Testing the correlations of four spins 3/2

Let Cᵢⱼ = 4⟨Sᵢ·Sⱼ⟩, with ħ = 1. Does any state have these values?
  (a) C₁₂ = −7.5, C₁₃ = −12.5, C₁₄ = −1.5, C₂₃ = −1.5, C₂₄ = −13, C₃₄ = −6
  (b) C₁₂ = 2.7, C₁₃ = −3.6, C₁₄ = −12.7, C₂₃ = −12.2, C₂₄ = −7.2, C₃₄ = 2.7
  (c) C₁₂ = 2.6, C₁₃ = −5.1, C₁₄ = −13.6, C₂₃ = −11.5, C₂₄ = −5.6, C₃₄ = 3.1
  (d) C₁₂ = −7.2, C₁₃ = −10.2, C₁₄ = 3.9, C₂₃ = 5.4, C₂₄ = −10.7, C₃₄ = −11.9

(a) Each lies in a pair's range, [−15, 9]. The total spin S of a group fixes Σ Sᵢ·Sⱼ over its pairs at [S(S+1) − Σ s(s+1)]/2, and two groups with largest spins a ≥ b have a scalar product of at least −b(a + 1). So sums of C have floors, which the tables test on each group of sites.

For three sites, the sum over all pairs is at least 4·(3/4 − 3·(15/4))/2, at S = 1/2. The sum from each site in turn to the rest, such as C₁₂ + C₁₃, is at least 4·(−3/2)·4.
sites | all pairs ≥ −21 | each site with the rest ≥ −24
1 2 3 | −21.5 | −20, −9, −14
1 2 4 | −22 | −9, −20.5, −14.5
1 3 4 | −20 | −14, −18.5, −7.5
2 3 4 | −20.5 | −14.5, −7.5, −19

So no state has them: C₁₂ + C₁₄ + C₂₄ = −7.5 − 1.5 − 13 = −22 is 4.8% beyond its floor, and is one of two sums in this table that fail.

(b) Each lies in a pair's range, [−15, 9].

sites | all pairs ≥ −21 | each site with the rest ≥ −24
1 2 3 | −13.1 | −0.9, −9.5, −15.8
1 2 4 | −17.2 | −10, −4.5, −19.9
1 3 4 | −13.6 | −16.3, −0.9, −10
2 3 4 | −16.7 | −19.4, −9.5, −4.5

For four sites, the sum over all pairs is at least 4·(0 − 4·(15/4))/2, at S = 0. The sum from each site in turn to the rest, such as C₁₂ + C₁₃ + C₁₄, is at least 4·(−3/2)·(11/2). The three ways of splitting them into two pairs give sums such as C₁₃ + C₁₄ + C₂₃ + C₂₄, of at least 4·(−3)·4.
sites | all pairs ≥ −30 | each site with the rest ≥ −33 | two against two ≥ −48
1 2 3 4 | −30.3 | −13.6, −16.7, −13.1, −17.2 | −35.7, −19.5, −5.4

So no state has them: C₁₂ + C₁₃ + C₁₄ + C₂₃ + C₂₄ + C₃₄ = 2.7 − 3.6 − 12.7 − 12.2 − 7.2 + 2.7 = −30.3 is 1.0% beyond its floor.

(c) Each lies in a pair's range, [−15, 9].

sites | all pairs ≥ −21 | each site with the rest ≥ −24
1 2 3 | −14 | −2.5, −8.9, −16.6
1 2 4 | −16.6 | −11, −3, −19.2
1 3 4 | −15.6 | −18.7, −2, −10.5
2 3 4 | −14 | −17.1, −8.4, −2.5

sites | all pairs ≥ −30 | each site with the rest ≥ −33 | two against two ≥ −48
1 2 3 4 | −30.1 | −16.1, −14.5, −13.5, −16.1 | −35.8, −19.4, −5

So no state has them: C₁₂ + C₁₃ + C₁₄ + C₂₃ + C₂₄ + C₃₄ = 2.6 − 5.1 − 13.6 − 11.5 − 5.6 + 3.1 = −30.1 is 0.33% beyond its floor.

(d) Each lies in a pair's range, [−15, 9].

sites | all pairs ≥ −21 | each site with the rest ≥ −24
1 2 3 | −12 | −17.4, −1.8, −4.8
1 2 4 | −14 | −3.3, −17.9, −6.8
1 3 4 | −18.2 | −6.3, −22.1, −8
2 3 4 | −17.2 | −5.3, −6.5, −22.6

sites | all pairs ≥ −30 | each site with the rest ≥ −33 | two against two ≥ −48
1 2 3 4 | −30.7 | −13.5, −12.5, −16.7, −18.7 | −11.6, −9.8, −40

So no state has them: C₁₂ + C₁₃ + C₁₄ + C₂₃ + C₂₄ + C₃₄ = −7.2 − 10.2 + 3.9 + 5.4 − 10.7 − 11.9 = −30.7 is 2.3% beyond its floor.